The dipole moment μ_z of F₂BNH₂ from density matrices under an energy cap

F₂BNH₂ has the twofold axis z pointing from B to N, and its two ends twisted by τ from the planar (yz) form. It has F–B = 1.33 Å, B–N = 1.40 Å, N–H = 1.01 Å, ∠FBN = 121°, ∠HNB = 122° and τ = 0°. Ĥ is the Coulomb Hamiltonian of 8 electrons (24 more are frozen) in 8 orbitals: 1a₂² 5b₂² 8a₁² 2b₁² of Hartree–Fock (RHF) in cc-pVDZ, and the lowest 4 of the 6 virtual combinations closest to the STO-3G space. Its rounded integrals define a finite-basis problem, not the continuum one. Energies are in mEh, with totals counted from E(RHF) = −279.367 Eh. The Fock levels are 1a₂ −642 (100% on F), 5b₂ −624 (90% on F), 8a₁ −614 (54% on F), 2b₁ −446 (87% on N), 3b₁ 319 (77% on B), 9a₁ 514 (39% on H), 6b₂ 550 (42% on H) and 10a₁ 599 (47% on B). Percentages are uncertified weights of orbitals on sets of like atoms and, below, of vectors in excitations i → a of the RHF determinant (only the largest are listed).

ψ is the lowest of 468 ¹A₁ states (in C₂v), and A is the dipole moment μ_z, Σqz over all charges q, about the centre of nuclear charge (in D). Operators are projected on these states. Enclose ⟨A⟩ in ψ by semidefinite programs over the 319 elements of the one- and two-electron density matrices, given the electron number N, the spin S and an upper bound U on the energy. Bounds are rounded outwards. Widths are taken from the printed bounds; other table entries, intermediate steps and diagnostics use unrounded values.

The one-electron matrix of A has the rounded eigenvalues −8.56, −6.34, −5.2, −1.12, 0.52, 1.89, 2.31, 3.4, and the frozen electrons add 4.63. Filling the unrounded ones from either end with 4 pairs gives A₋ = −37.8 ≤ A ≤ A₊ = 20.9. Shell by shell, RHF gives 4.631 (frozen electrons) + 2×3.401 (1a₂) + 2×2.220 (5b₂) − 2×0.896 (8a₁) − 2×5.622 (2b₁) ≈ 2.84. Every state has ⟨O†O⟩ ≥ 0 for O ~ aa (D), a†a† (Q) and a†a (G), and ⟨O†O + OO†⟩ ≥ 0 for aaa (T1) and a†aa (T2). For O ~ a†a that keep its spin and spatial symmetry, the eigenstate ψ also obeys 5 Brillouin equations ⟨[Ĥ, O]⟩ = 0 (B) and, being the lowest, stability, ⟨[O†, [Ĥ, O]]⟩ ≥ 0 (St). So ⟨A⟩ lies between the extremes of A over all density matrices that pass these tests and have ⟨Ĥ⟩ ≤ U; no gap is needed. With U = −9.51, from full CI, verified dual solutions give these intervals, whose widths are in units of 0.101, the distance from RHF's 2.836 to the uncertified true 2.937:
conditions | largest block | seconds | energy ≥ | ⟨A⟩ | width
D and occupations ≤ 2 | 13 | 0.17 | −2856 | [−20.0, 18.4] | 380
DQ | 13 | 0.19 | −34 | [1.2, 4.5] | 33
DQG | 18 | 0.40 | −11.6 | [2.46, 3.38] | 9.1
DQG + B | 18 | 0.40 | −11.6 | [2.79, 3.08] | 2.9
DQG + T1 + T2 | 132 | 7.7 | −9.547 | [2.87, 3.00] | 1.3
DQG + T1 + T2 + B | 132 | 6.1 | −9.547 | [2.917, 2.956] | 0.39

B removes 68% of the DQG width. It cannot raise the energy bound, since the relaxed set is closed under orbital rotations. T1 and T2 take the distance from that bound to U from 2.09 to 0.037, for which a square-root law predicts a width of 0.92×√(0.037/2.09) ≈ 0.12; it is 0.13. Keeping occupations between 0 and 2, DQG + B gives [2.76, 3.16] without D, [2.76, 3.13] without Q and [2.0, 3.6] without G.

On states of this N and S, with the squares O†O sorted by O's spin, the DQG certificates read, with rounded multipliers, A − 2.46 ⪰ 0.105(U − Ĥ) + squares, whose mean in ψ includes 60% from singlet G, 20% from triplet G and 9.0% from singlet Q; and 3.38 − A ⪰ 0.114(U − Ĥ) + squares, whose mean in ψ includes 66% from singlet G, 14% from triplet G and 11% from singlet D. DQG's extreme one-electron density matrices (uncertified) differ most in:
element | of A | at the minimum | in ψ | at the maximum
2b₁–3b₁ | 2.1 | −0.048 | 0.021 | 0.093
8a₁–9a₁ | 1.54 | −0.035 | 0.001 | 0.028
5b₂–6b₂ | 0.83 | −0.028 | −0.006 | 0.009
2b₁ | −5.62 | 1.993 | 1.993 | 1.985
The minimum has |⟨[Ĥ, O]⟩| = 74 for the rotation of 2b₁ into 3b₁, and a violated doublet T2 condition, led by a†(2b₁) a(2b₁) a(3b₁). The maximum has |⟨[Ĥ, O]⟩| = 81 for the rotation of 2b₁ into 3b₁, and a violated doublet T2 condition, led by a†(2b₁) a(2b₁) a(3b₁).

Looser caps give these intervals, beside the extremes over genuine states under the same cap:
cap U | all ¹A₁ states (uncertified) | DQG | DQG + B | DQG + B + St
none | – | [−37.8, 20.9] | [−34.2, 19.8] | [−21.8, 11.7]
0 (RHF) | [2.0, 4.0] | [1.8, 4.1] | [2.63, 3.38] | [2.63, 3.38]
−9.3 (CISD) | [2.79, 3.08] | [2.44, 3.40] | [2.78, 3.09] | [2.78, 3.09]
−9.51 (full CI) | [2.919, 2.955] | [2.46, 3.38] | [2.79, 3.08] | [2.79, 3.08]

Under the RHF cap, DQG + B gives a narrower interval than perfect knowledge of which density matrices belong to states would. With no cap, B and St leave 57% of DQG's interval, and B alone 92%. The RHF value, 2.8365, is first excluded by DQG + T1 + T2, and DQG + T1 + T2 + B proves that correlation in this space raises ⟨A⟩ by 0.080 to 0.120 D. ⟨A⟩ is positive, as DQ is the first to prove.